Raising a lower bound with T1 and T2 operators, a few at a time: one Be–Be σ bond and two unpaired electrons of Be₂ at 2.75 Å

Be₂, with its nuclei 2.75 Å apart along z. We keep 4 electrons in 4 localized ROHF/cc-pVTZ orbitals of the triplet, and freeze the other 4. Filled in the mean field: 1 = σ(Be1–Be2). Half filled: 2 = sp(Be1), 3 = sp(Be2). Empty: 4 = σ*(Be1–Be2).

Let a_p and b_p remove an up and a down electron from orbital p, and E_pq = a_p†a_q + b_p†b_q. Then H = Σ h_pq E_pq + ½ Σ (pq|rs) (E_pq E_rs − δ_qr E_ps) is defined by these rounded integrals, with h_pq = h_qp and (pq|rs) = (qp|rs) = (rs|pq). Any others are set to zero. That can drop small repulsion integrals. With that and the rounding, this H is only a model of the active space. Energies are in millihartree.
h11 = −1145, h22 = −889, h33 = −889, h44 = −841, h12 = 25, h13 = 25, h23 = 31, h24 = −64, h34 = 64
(11|11) = 349, (11|22) = 239, (11|33) = 239, (11|44) = 343, (22|22) = 380, (22|33) = 146, (22|44) = 257, (33|33) = 380, (33|44) = 257, (44|44) = 358
(12|12) = 28, (13|13) = 28, (14|14) = 67, (24|24) = 29, (34|34) = 29
(11|12) = −33, (11|13) = −33, (11|23) = 2, (11|24) = 27, (11|34) = −27, (22|12) = 41, (22|13) = −33, (22|14) = 29, (22|24) = −46, (22|34) = −34, (33|12) = −33, (33|13) = 41, (33|14) = −29, (33|24) = 34, (33|34) = 46, (44|12) = −27, (44|13) = −27, (44|23) = 2, (44|24) = 23, (44|34) = −23
(12|13) = −4, (12|14) = 24, (12|23) = −2, (12|24) = −22, (12|34) = −6, (13|14) = −24, (13|23) = −2, (13|24) = 6, (13|34) = 22, (14|24) = −22, (14|34) = −22, (24|34) = 8

E₀ is the lowest energy of this finite-basis H for 4 electrons with total spin 1. ⟨H⟩ is linear in the moments γ_pq = ⟨E_pq⟩ and Γ(pq|rs) = ⟨E_pq E_rs⟩ − δ_qr γ_ps, the spin-free one- and two-electron reduced density matrices (RDMs). As H is real, we can take the state to be real, with γ_pq = γ_qp and Γ(pq|rs) = Γ(rs|pq) = Γ(qp|sr). Minimizing ⟨H⟩ over all values of the moments that meet a chosen set of necessary conditions is a semidefinite program, and gives a lower bound (the variational 2-RDM method, or bootstrap).

Our operators are the excitations E_pq, the triplet excitations M_pq = √6 b_p†a_q, the singlet pairs S_pq = b_q a_p + b_p a_q, the triplet pairs T_pq = √6 a_q a_p, the hole pairs S† and T†, and c_p = √2 a_p and c†. The square roots only clear fractions. Averaging a state over all directions of its spin leaves γ and Γ unchanged, so we always do so, for trial states too. Then γ and Γ determine the averages of our operators' products, through ⟨a_p†a_q⟩ = γ_pq/2, ⟨a_p†b_r†b_s a_q⟩ = [2Γ(pq|rs) + Γ(ps|rq)]/6 and ⟨a_p†a_r†a_s a_q⟩ = [Γ(pq|rs) − Γ(ps|rq)]/6, and the same with a and b exchanged.

The N-representability conditions that we impose are:
- Sum rules, two for the number of electrons and one for the total spin: Σ γ_pp = 4, Σ_r Γ(pq|rr) = 3γ_pq and Σ Γ(pq|qp) = −4.
- The square O†O has ⟨O†O⟩ ≥ 0 for every real combination O of the operators in a chosen basis, so that their moment matrix ⟨A†B⟩ is positive semidefinite. It has a block for each type of operator, and the constant 1 counts as type E. Complete blocks give the P (S, T), Q (S†, T†) and G (E, M) conditions.

For a cubic operator O, the three-body terms cancel in the anticommutator {O†, O} = O†O + OO†, which we take as its square. So ⟨{O†, O}⟩ ≥ 0 is one more condition on the same moments (Erdahl). Cubic operators in the basis get blocks of their own, with entries ⟨{A†, B}⟩. The blocks Ec and Ma hold the products E_pq c_r (spin 1/2) and M_pq a_r (spin 3/2), and if complete they give the T2 condition. Sc and Ta hold S_pq c_r (spin 1/2) and T_pq a_r (spin 3/2), and give T1. Not all are independent, as S_pq c_r + S_qr c_p + S_rp c_q = 0.

This H is small enough to diagonalize, so we do that first. To make a trial state, we take the main kets of the exact lowest state, and optimize and round their amplitudes. This trial state, which we don't normalize, gives an upper bound. In its kets, pq creates the singlet pair a_p†b_q† + a_q†b_p†, pp creates a_p†b_p†, and a lone p creates a_p†.
ψ = 500|11 2 3⟩ − 56|44 2 3⟩ + 46|23 1 4⟩ − 27|22 3 4⟩ − 27|33 2 4⟩ + 22|44 1 2⟩ − 22|44 1 3⟩ − 16|22 1 4⟩ − 16|33 1 4⟩ − 10|22 1 3⟩ + 10|33 1 2⟩ − 5|11 2 4⟩ − 5|11 3 4⟩
Its energy is U ≈ −2689.466, and its correlation energy, counted from its first ket, is 16.5. The orbitals hold 1.94, 1.00, 1.00 and 0.06 electrons. By the gap we mean U minus the lower bound, and by a gain or loss a rise or fall of the lower bound. We also use E₀ to judge our progress and decide when to stop.

We start with every linear and quadratic operator in the basis. The bound is then −2691.260.

At each step we look for single operators or small groups that would rule out the current minimizer, and shortlist them, mainly by cheap estimates that use ψ. We try each candidate by solving again, and keep the one that raises the bound most per operator. Those that we show or work through are picked afterwards: the winner, and a sample that favours large gains and violations. Choices are made before rounding, and ties or very near ties are broken arbitrarily. Gains, losses and computed bounds follow from the rounded gaps, so a very small gain or loss shows as zero. Moments, matrix entries, weights and other diagnostics are each rounded from unrounded values, so they can disagree in the last digits, or show as zero when small. Numbers are computed in floating point unless they are called proved. Proved bounds are rounded outwards, and the windows between them come from the printed numbers, as do percentages. By the minimizer we mean the optimal moments, taken near their analytic centre if they aren't unique.

The dual solution is a certificate: it writes ⟨H⟩ as the bound plus nonnegative terms, such as weighted squares. A term's slack is its value in ψ, so the slacks add up to the gap and show where the bound, or ψ, falls short. In a tight certificate, an operator's square can therefore have a large weight only if the operator nearly annihilates ψ. A certificate's split into squares isn't unique, so squares that we quote in different places can come from different splits.

Step 1. The gap is 1.794. We try 25 candidates, and show 6.
Slack in each block or other part of the certificate, leaving out any that rounds to zero: E 0.53, M 0.63, S 0.48, S† 0.15.
Gains from some candidates: E21c1, E21c4, E24c1, E24c4 and E41c1 → 0.089; S11c4, S12c3, S13c4, S22c3 and S23c4 → 0.229; S12c4 and S14c3 → 0.048; S12c4, S24c1, S33c1, S44c1 and S44c2 → 0.190; S12c4, S24c1, S44c1 and S44c2 → 0.133; S13c4, S44c1 and S44c3 → 0.114.
A larger group can help where its members can't. So when progress is slow, we may also add many of a block's operators at once, and repeatedly drop those that the certificate needs least. Of the groups along the way that are small enough for one step (never over 14) and keep over 15% of the gain that the pruning starts with, we take the one that gains most per operator. Blocks that are hardly violated or lack fewer than four operators are left out. A dash means that the operators added gain too little to be worth pruning, or that pruning left no such group.
block | lowest eigenvalue if complete | missing operators | gain from all | group left by pruning | its gain | per operator
Ec | −0.058 | 64 | 1.781 | – | – | –
Ma | −0.0070 | 24 | 0.011 | – | – | –
Sc | −0.063 | 24 | 1.572 | S11c2, S11c3, S11c4, S12c4, S13c4, S33c1, S33c4, S34c1, S44c1, S44c2, S44c3 | 0.921 | 0.084
We keep S11c2, S11c3, S11c4, S12c4, S13c4, S33c1, S33c4, S34c1, S44c1, S44c2 and S44c3.

If a square averages to −v at the minimizer, forcing it up to zero should raise the bound by about kv²/2, where k is its stiffness. A new operator often gains more than that, since it allows other squares too. One extra solve gives the stiffness of every square: 1/k = gᵀ(∇²Φ)⁻¹g, where g is the gradient of that average with respect to the independent moments, and Φ = −μ Σ log det is the interior-point solver's barrier, summed over the blocks and scalar inequalities, at the central path's point with μ = gap/200.

Step 2. The gap is 0.873. We try 18 candidates, and show 7.
The minimizer has γ44 = 0.060 (0.055 in ψ) and Γ(24|42) = −0.033 (−0.029 in ψ; coefficient 29 in ⟨H⟩, counting every term with this moment). For A = S24c1, B = S33c1, C = S11c2 and D = S44c2,
⟨{A†, A}⟩ = 4 − 2γ11 − 2γ22 − 2γ44 + Γ(11|22) + Γ(11|44) + 2Γ(22|44) + 2Γ(24|42) = 0.0167
⟨{A†, B}⟩ = 4Γ(23|43) = 0.011, ⟨{B†, B}⟩ = 8 − 4γ11 − 8γ33 + 4Γ(11|33) + 4Γ(33|33) = 0.027
⟨{A†, C}⟩ = 2γ14 − 2Γ(11|14) − 2Γ(12|24) − 2Γ(14|22) = −0.233, ⟨{B†, C}⟩ = −4Γ(13|23) = 0.01, ⟨{C†, C}⟩ = 8 − 8γ11 − 4γ22 + 4Γ(11|11) + 4Γ(11|22) = 3.89
⟨{A†, D}⟩ = 2γ14 + 2Γ(12|24) − 2Γ(14|44) = 0.239, ⟨{B†, D}⟩ = 0, ⟨{C†, D}⟩ = 4Γ(14|14) = −0.90, ⟨{D†, D}⟩ = 8 − 4γ22 − 8γ44 + 4Γ(22|44) + 4Γ(44|44) = 3.88
So O = A − 0.3B + 0.05C − 0.05D has ⟨{O†, O}⟩ = −0.011, against 0.0018 in ψ.
Adding S24c1 would give the enlarged matrix the lowest eigenvalue −0.012, whose eigenvector's square has stiffness 1100, which suggests a gain of 0.079. It gains 0.102.
Other candidates:
add | lowest eigenvector of the enlarged matrix | eigenvalue −v | eigenvector's square in ψ | k | kv²/2 | gain
S12c3, S23c4 | 0.8 S23c4 − 0.5 S33c4 + 0.2 S11c4 + 0.2 S12c3 + … | −0.026 | 0.010 | 440 | 0.15 | 0.214
S14c2 | 0.7 S14c2 + 0.5 S12c4 + 0.3 S11c4 + 0.3 S33c1 + … | −0.0066 | 0.00084 | 4400 | 0.10 | 0.102
S22c1, S23c1, S24c3 | 0.8 S23c1 + 0.4 S33c1 + 0.3 S22c1 + 0.2 S24c3 + … | −0.036 | 0.0069 | 370 | 0.24 | 0.405
S22c4 | 0.7 S12c4 + 0.6 S22c4 + 0.2 S11c4 − 0.2 S44c1 + … | −0.0065 | 0.0014 | 2100 | 0.044 | 0.072
S23c1, S24c3 | 0.8 S23c1 + 0.5 S33c1 + 0.2 S24c3 + 0.2 S12c4 + … | −0.032 | 0.0080 | 410 | 0.21 | 0.310
S33c2 | 0.6 S12c4 + 0.5 S33c1 − 0.4 S33c2 + 0.4 S34c1 + … | −0.0023 | 0.0015 | 7900 | 0.021 | 0.040
We keep S23c1 and S24c3. The new certificate has S24c3 in the square of S34c1 − 0.93 S23c1 + 0.92 S13c4 − 0.54 S33c1 − 0.25 S24c3 + …, with weight 8.3, and its cross terms with S24c3 supply −4.5 of the coefficient −12 of Γ(12|34) in ⟨H⟩.

Step 3. The gap is 0.563. We try 12 candidates, and show 8.
Slack by part: E 0.14, M 0.17, S 0.06, S† 0.05, Sc 0.14.
Terms with most slack, taking at most one from each block: the square of M14 − 0.11 M41 + 0.1 M22 − 0.1 M33 + … with weight 49 has 0.17; the square of E24 + 0.67 E33 + 0.51 E11 − 1.72 + … with weight 26 has 0.12.
(a) The minimizer has Γ(12|41) = −0.017 (−0.011 in ψ; coefficient 48 in ⟨H⟩) and γ44 = 0.0581 (0.0555 in ψ). For A = S14c2, B = S23c1, C = S44c1 and D = S24c3,
⟨{A†, A}⟩ = 4 − 2γ11 − 2γ22 − 2γ44 + Γ(11|22) + 2Γ(11|44) + 2Γ(14|41) + Γ(22|44) = 0.0032
⟨{A†, B}⟩ = γ34 − Γ(11|34) − Γ(13|41) − Γ(22|34) − Γ(23|42) = 0.0049, ⟨{B†, B}⟩ = 4 − 2γ11 − 2γ22 − 2γ33 + Γ(11|22) + Γ(11|33) + 2Γ(22|33) + 2Γ(23|32) = 0.066
⟨{A†, C}⟩ = 2γ24 + 2Γ(12|41) − 2Γ(24|44) = −0.0014, ⟨{B†, C}⟩ = 4Γ(24|34) = 0.0098, ⟨{C†, C}⟩ = 8 − 4γ11 − 8γ44 + 4Γ(11|44) + 4Γ(44|44) = 0.018
⟨{A†, D}⟩ = γ13 + Γ(12|23) − Γ(13|44) − Γ(14|43) = 0.017, ⟨{B†, D}⟩ = γ14 − Γ(12|24) + Γ(13|34) − Γ(14|22) = −0.222, ⟨{C†, D}⟩ = 2Γ(13|42) = 0.000, ⟨{D†, D}⟩ = 4 − 2γ22 − 2γ33 − 2γ44 + Γ(22|33) + 2Γ(22|44) + 2Γ(24|42) + Γ(33|44) = 0.99
So O = A − 0.6B + 0.4C − 0.16D has ⟨{O†, O}⟩ = −0.0046, against 0.0086 in ψ.
Adding S14c2 would give eigenvalue −0.0066 and stiffness 4300, so we expect 0.094. It gains 0.106.
(b) The minimizer has Γ(12|24) = 0.112 (0.098 in ψ; coefficient −44 in ⟨H⟩) and γ44 = 0.0581 (0.0555 in ψ). For A = S24c1, B = S11c2 and C = S44c2,
⟨{A†, A}⟩ = 4 − 2γ11 − 2γ22 − 2γ44 + Γ(11|22) + Γ(11|44) + 2Γ(22|44) + 2Γ(24|42) = 0.0193
⟨{A†, B}⟩ = 2γ14 − 2Γ(11|14) − 2Γ(12|24) − 2Γ(14|22) = −0.221, ⟨{B†, B}⟩ = 8 − 8γ11 − 4γ22 + 4Γ(11|11) + 4Γ(11|22) = 3.90
⟨{A†, C}⟩ = 2γ14 + 2Γ(12|24) − 2Γ(14|44) = 0.224, ⟨{B†, C}⟩ = 4Γ(14|14) = −0.89, ⟨{C†, C}⟩ = 8 − 4γ22 − 8γ44 + 4Γ(22|44) + 4Γ(44|44) = 3.88
So O = A + 0.05B − 0.05C has ⟨{O†, O}⟩ = −0.0013, against 0.0053 in ψ.
Adding S24c1 would give eigenvalue −0.0094 and stiffness 2000, so we expect 0.088. It gains 0.106.
Gains from other candidates: S12c3 → 0.018; S12c3, S23c4 and S33c2 → 0.213; S22c1 → 0.095; S23c4 → 0.021; S33c2 → 0.062; S34c2 → 0.021.
We keep S14c2, which takes three electrons from σ(Be1–Be2), sp(Be1) and σ*(Be1–Be2). Since S14c2 takes an electron from the nearly empty σ*(Be1–Be2), and its adjoint puts an electron into the nearly full σ(Be1–Be2), both nearly annihilate ψ, and its square averages to only 0.0051 there. The new certificate has S14c2 in the square of S14c2 + 0.71 S12c4 + 0.71 S34c1 + 0.61 S13c4 + …, with weight 15, and its cross terms with S14c2 supply 21 of the coefficient 29 of Γ(24|42) in ⟨H⟩.

Step 4. The gap is 0.457. We try 8 candidates, and show 6.
The minimizer has Γ(11|24) = 0.037 (0.026 in ψ; coefficient 54 in ⟨H⟩). For A = S14c2, B = S12c4, C = S22c1 and D = S44c2,
⟨{A†, A}⟩ = 4 − 2γ11 − 2γ22 − 2γ44 + Γ(11|22) + 2Γ(11|44) + 2Γ(14|41) + Γ(22|44) = 0.00433
⟨{A†, B}⟩ = −2 + γ11 + γ22 + γ44 − Γ(11|22) − Γ(11|44) − Γ(12|21) − Γ(14|41) + Γ(24|42) = −0.00236, ⟨{B†, B}⟩ = 4 − 2γ11 − 2γ22 − 2γ44 + 2Γ(11|22) + Γ(11|44) + 2Γ(12|21) + Γ(22|44) = 0.0237
⟨{A†, C}⟩ = 2γ24 − 2Γ(11|24) − 2Γ(12|41) − 2Γ(22|24) = −0.00577, ⟨{B†, C}⟩ = 2γ24 + 2Γ(12|41) − 2Γ(22|24) = −0.0002, ⟨{C†, C}⟩ = 8 − 4γ11 − 8γ22 + 4Γ(11|22) + 4Γ(22|22) = 0.0244
⟨{A†, D}⟩ = −4γ14 + 2Γ(14|22) + 4Γ(14|44) = −0.0043, ⟨{B†, D}⟩ = 2γ14 − 2Γ(12|24) − 2Γ(14|22) − 2Γ(14|44) = −0.220, ⟨{C†, D}⟩ = −4Γ(14|24) = −0.146, ⟨{D†, D}⟩ = 8 − 4γ22 − 8γ44 + 4Γ(22|44) + 4Γ(44|44) = 3.88
So O = A + 0.6B + 0.6C + 0.06D has ⟨{O†, O}⟩ = −0.0012, against 0.0019 in ψ.
Adding S22c1 would give eigenvalue −0.0052 and stiffness 2100, so we expect 0.028. It gains 0.096.
Other candidates:
add | eigenvector | −v | in ψ | k | kv²/2 | gain
S13c2 | 0.7 S11c4 + 0.4 S23c1 + 0.3 S33c4 + 0.04 S13c2 + … | −0.0012 | 0.0010 | 27000 | 0.019 | 0.022
S22c3 | 0.5 S23c1 + 0.5 S22c3 − 0.4 S11c4 − 0.4 S14c2 + … | −0.0028 | 0.0012 | 3000 | 0.012 | 0.029
S22c4 | 0.6 S12c4 + 0.5 S22c4 + 0.4 S13c4 + 0.3 S44c1 + … | −0.0022 | 0.0020 | 3500 | 0.008 | 0.018
S23c4 | 0.7 S11c4 − 0.4 S14c2 + 0.3 S23c1 + 0.2 S23c4 + … | −0.0017 | 0.00076 | 7700 | 0.011 | 0.022
S33c2 | 0.6 S33c2 + 0.4 S33c4 − 0.4 S34c1 + 0.3 S23c1 + … | −0.0071 | 0.0012 | 2700 | 0.068 | 0.108
We keep S33c2, which takes three electrons from sp(Be1) and sp(Be2). The new certificate has S33c2 in the square of S33c4 + 0.86 S13c4 + 0.7 S33c2 − 0.65 S34c1 + …, with weight 9.4, and its cross terms with S33c2 supply −53 of the coefficient −128 of γ24 in ⟨H⟩.

Step 5. The gap is 0.349. We try 10 candidates, and show 6.
Slack by part: E 0.014, M 0.159, S 0.012, S† 0.043, Sc 0.121.
Terms with most slack: the square of M14 − 0.11 M41 + 0.1 M22 − 0.1 M33 + … with weight 53 has 0.16; the square of S12c4 + 0.48 S23c1 + 0.39 S33c1 − 0.34 S34c1 + … with weight 18 has 0.05.
The minimizer has γ44 = 0.0577 (0.0555 in ψ) and Γ(23|33) = −0.0071 (−0.0081 in ψ; coefficient 0 in ⟨H⟩). For A = S33c4, B = S23c4, C = S12c3 and D = S11c3,
⟨{A†, A}⟩ = 8 − 8γ33 − 4γ44 + 4Γ(33|33) + 4Γ(33|44) = 0.0216
⟨{A†, B}⟩ = −4γ23 + 4Γ(23|33) + 2Γ(23|44) = 0.0038, ⟨{B†, B}⟩ = 4 − 2γ22 − 2γ33 − 2γ44 + 2Γ(22|33) + Γ(22|44) + 2Γ(23|32) + Γ(33|44) = 0.071
⟨{A†, C}⟩ = −2Γ(13|24) − 2Γ(14|23) = 0.046, ⟨{B†, C}⟩ = γ14 − Γ(12|24) + Γ(13|34) − Γ(14|22) = −0.217, ⟨{C†, C}⟩ = 4 − 2γ11 − 2γ22 − 2γ33 + 2Γ(11|22) + Γ(11|33) + 2Γ(12|21) + Γ(22|33) = 0.99
⟨{A†, D}⟩ = −4Γ(13|14) = −0.206, ⟨{B†, D}⟩ = −2Γ(12|14) = 0.100, ⟨{C†, D}⟩ = −4γ12 + 4Γ(11|12) + 2Γ(12|33) = 0.03, ⟨{D†, D}⟩ = 8 − 8γ11 − 4γ33 + 4Γ(11|11) + 4Γ(11|33) = 3.89
So O = A − 0.7B − 0.2C + 0.07D has ⟨{O†, O}⟩ = −0.0089, against 0.0068 in ψ.
Adding S12c3 and S23c4 would give eigenvalue −0.012 and stiffness 1000, so we expect 0.072. They gain 0.098, and separately they gain 0.024 and 0.019.
Gains from other candidates: S12c3 → 0.024; S13c2 → 0.024; S22c1 → 0.068; S22c3 → 0.019; S34c2 → 0.019.
We keep S22c1, which takes three electrons from σ(Be1–Be2) and sp(Be1). The new certificate has S22c1 in the square of S22c1 + 0.59 S33c4 + 0.51 S23c1 + 0.49 S14c2 + 0.32 S12c4 + …, with weight 10, and its cross terms with S22c1 supply −33 of the coefficient −92 of Γ(22|24) in ⟨H⟩.

Step 6. The gap is 0.281. We try 9 candidates, and show 8.
add | eigenvector | −v | in ψ | k | kv²/2 | gain
S12c3 | 0.5 S33c4 + 0.5 S11c4 + 0.4 S23c1 − 0.04 S12c3 + … | −0.0015 | 0.00063 | 18000 | 0.020 | 0.021
S12c3, S23c4 | 0.6 S23c4 + 0.4 S11c4 + 0.4 S13c4 + 0.3 S33c2 + … | −0.0045 | 0.00054 | 910 | 0.009 | 0.036
S13c2 | 0.5 S33c4 + 0.5 S23c1 + 0.5 S11c4 + 0.04 S13c2 + … | −0.0014 | 0.00059 | 19000 | 0.019 | 0.021
S13c2, S23c4 | 0.6 S23c4 + 0.4 S11c4 + 0.4 S13c4 + 0.3 S33c2 + … | −0.0048 | 0.00046 | 870 | 0.010 | 0.036
S13c2, S34c2 | 0.5 S34c2 − 0.5 S11c4 + 0.4 S24c3 − 0.3 S13c4 + … | −0.0038 | 0.00022 | 1500 | 0.011 | 0.036
S22c3 | 0.6 S23c1 + 0.5 S22c3 − 0.4 S11c4 + 0.3 S22c1 + … | −0.0020 | 0.00040 | 1700 | 0.003 | 0.016
S22c4 | 0.6 S22c4 + 0.5 S12c4 + 0.4 S13c4 − 0.3 S34c1 + … | −0.0023 | 0.0012 | 2400 | 0.006 | 0.012
S34c2 | 0.6 S11c4 + 0.4 S23c1 + 0.4 S33c4 − 0.2 S34c2 + … | −0.0021 | 0.00040 | 5700 | 0.013 | 0.021
We keep S12c3, which takes three electrons from σ(Be1–Be2), sp(Be1) and sp(Be2).

Step 7. The gap is 0.260. We try 4 candidates.
Slack by part: E 0.012, M 0.148, S 0.005, S† 0.013, Sc 0.082.
As a check, we then solve for each operator not yet in block Sc, with these gains: S13c2 → 0.000; S14c3 → 0.000; S22c3 → 0.011; S22c4 → 0.013; S23c4 → 0.015; S24c1 → 0.000; S34c2 → 0.015.
The best of these is also the best of our candidates. We keep S23c4, which takes three electrons from sp(Be1), sp(Be2) and σ*(Be1–Be2). To see why S23c4 and S12c3 go together, note that S23c4|23 1 4⟩ = −2 S12c3|11 2 3⟩. These kets have amplitudes 46 and 500 in ψ, so they cancel in S23c4 + 0.18 S12c3. Its square averages to 0.033 in ψ, against 0.071 for S23c4 alone. The new certificate has S23c4 in the square of S23c4 − 0.92 S33c4 + 0.86 S34c1 + 0.27 S12c3 + …, with weight 4.8, and its cross terms with S23c4 supply 35 of the coefficient 62 of γ23 in ⟨H⟩.

Step 8. The gap is 0.245. We try 2 candidates.
Gains from some candidates: S22c3 → 0.008; S22c4 → 0.012.
We keep S22c4, which takes three electrons from sp(Be1) and σ*(Be1–Be2). Note that S22c4|22 3 4⟩ = −S11c2|11 2 3⟩. These kets have amplitudes −27 and 500 in ψ, so they cancel in S22c4 − 0.054 S11c2. Its square averages to 0.0089 in ψ, against 0.019 for S22c4 alone. The new certificate has S22c4 in the square of S14c2 + 0.74 S12c4 + 0.62 S22c4 − 0.38 S23c4 + …, with weight 26, and its cross terms with S22c4 supply 49 of the coefficient 62 of γ23 in ⟨H⟩.

Step 9. The gap is 0.233. We try 1 candidate.
Terms with most slack: the square of M14 − 0.11 M41 + 0.09 M22 − 0.09 M33 + … with weight 59 has 0.15; the square of S12c4 + 0.73 S13c4 + 0.65 S14c2 + 0.59 S22c4 + … with weight 16 has 0.038.
Gains from some candidates: S22c3 → 0.011.
We keep S22c3, which takes three electrons from sp(Be1) and sp(Be2).

With 20 operators added, the bound is −2689.688 and the gap is 0.222. We stop here, because we find no single operator or small group that rules out the minimizer. Adding many operators at once and pruning them gives no useful small group either.

To judge what completing one block would gain, we can add up kv²/2 over the negative eigenvectors that it would have at the last minimizer:
block | lowest eigenvalue | Σ kv²/2 | gain
Ec | −0.0046 | 0.28 | 0.215
Ma | 0.020 | 0 | 0.000
Sc | 0 | 0 | 0.000
Ta | 0.046 | 0 | 0.000
Completing every cubic block would leave a gap of 0.007.

To see which of the first 8 choices still matter, we take each out of the final basis in turn:
operators | gain when added | loss if removed now
S11c2, S11c3, S11c4, S12c4, S13c4, S33c1, S33c4, S34c1, S44c1, S44c2, S44c3 | 0.921 | 1.363
S23c1, S24c3 | 0.310 | 0.024
S14c2 | 0.106 | 0.048
S33c2 | 0.108 | 0.011
S22c1 | 0.068 | 0.009
S12c3 | 0.021 | 0.013
S23c4 | 0.015 | 0.012
S22c4 | 0.012 | 0.015

A cheaper search takes the candidate with the highest score per operator at each step, without trying the others. Let −v be the lowest eigenvalue that the candidate's block would have at the minimizer, and s the average in ψ of that eigenvector's square. To offset the factors √6, we divide the violations in blocks Ma and Ta by 1.5 before comparing them. From the same start, each score picks up to 13 operators, and stops sooner if it finds no candidate that fits. These are its picks, and the gap after each:
By the violation v: S11c4, S23c4, S24c1 and S34c1 → 1.582; S12c3 → 1.492; S12c4, S44c1 and S44c2 → 1.277; S11c2 → 1.148; S22c4 → 1.022; S22c1 → 0.870; S11c3 → 0.746; S33c4 → 0.639.
By the relative violation v/(v + s): S12c4, S13c4 and S44c1 → 1.728; S44c2 → 1.615; S11c4 → 1.545; S44c3 → 1.381; S22c1 → 1.259; S14c2 → 1.129; S11c3 → 1.060; S14c3 → 0.961; S33c1 → 0.912; S11c2 → 0.845; S22c4 → 0.718.
By their product v²/(v + s): S11c4, S23c4, S24c1 and S34c1 → 1.582; S12c4, S44c1 and S44c2 → 1.390; S22c1 → 1.252; S12c3 → 1.141; S22c4 → 1.052; S11c2 → 0.870; S11c3 → 0.746; S33c4 → 0.639.
By the estimate kv²/2, capped at gap × v/(v + s): S11c4, S23c4, S24c1 and S34c1 → 1.582; S12c3, S22c3 and S33c2 → 1.380; S11c3 → 1.290; S14c3 → 1.162; S44c3 → 1.039; S11c2 → 0.906; S22c4 → 0.747; S22c1 → 0.572.
The search above, which also added many operators at once and pruned them, left 0.563 after 13 operators.

The sum-of-squares certificate for the conditions that we chose, rounded to rational numbers and verified in exact arithmetic, proves E₀ ≥ −2689.689. These are some of its main squares:
weight | operator | slack
41 | S14c2 + 0.52 S12c4 + 0.46 S22c4 + 0.34 S22c1 + … | 0.010
41 | S34c1 + 0.47 S13c4 − 0.46 S33c4 + 0.35 S33c1 + … | 0.010
18 | S11c4 − 0.19 S12c4 − 0.19 S13c4 − 0.14 S22c3 + … | 0.002
17 | S12c4 + 0.68 S13c4 + 0.39 S33c4 + 0.19 S22c4 + … | 0.018
9.0 | S13c4 + 0.48 S22c4 − 0.39 S44c1 − 0.38 S33c1 + … | 0.006
4.9 | S23c4 + 0.51 S33c2 − 0.48 S22c3 − 0.44 S22c4 + … | 0.002
Since S13c4 takes an electron from the nearly empty σ*(Be1–Be2), and its adjoint puts an electron into the nearly full σ(Be1–Be2), both nearly annihilate ψ, and its square averages to only 0.021 there.

With the trial state, we have proved −2689.689 ≤ E₀ ≤ −2689.466, a window of 0.223, or 1.4% of ψ's correlation energy. Our earlier diagonalization gave E₀ ≈ −2689.468, so the lower bound is off by 0.221 and the upper by 0.002.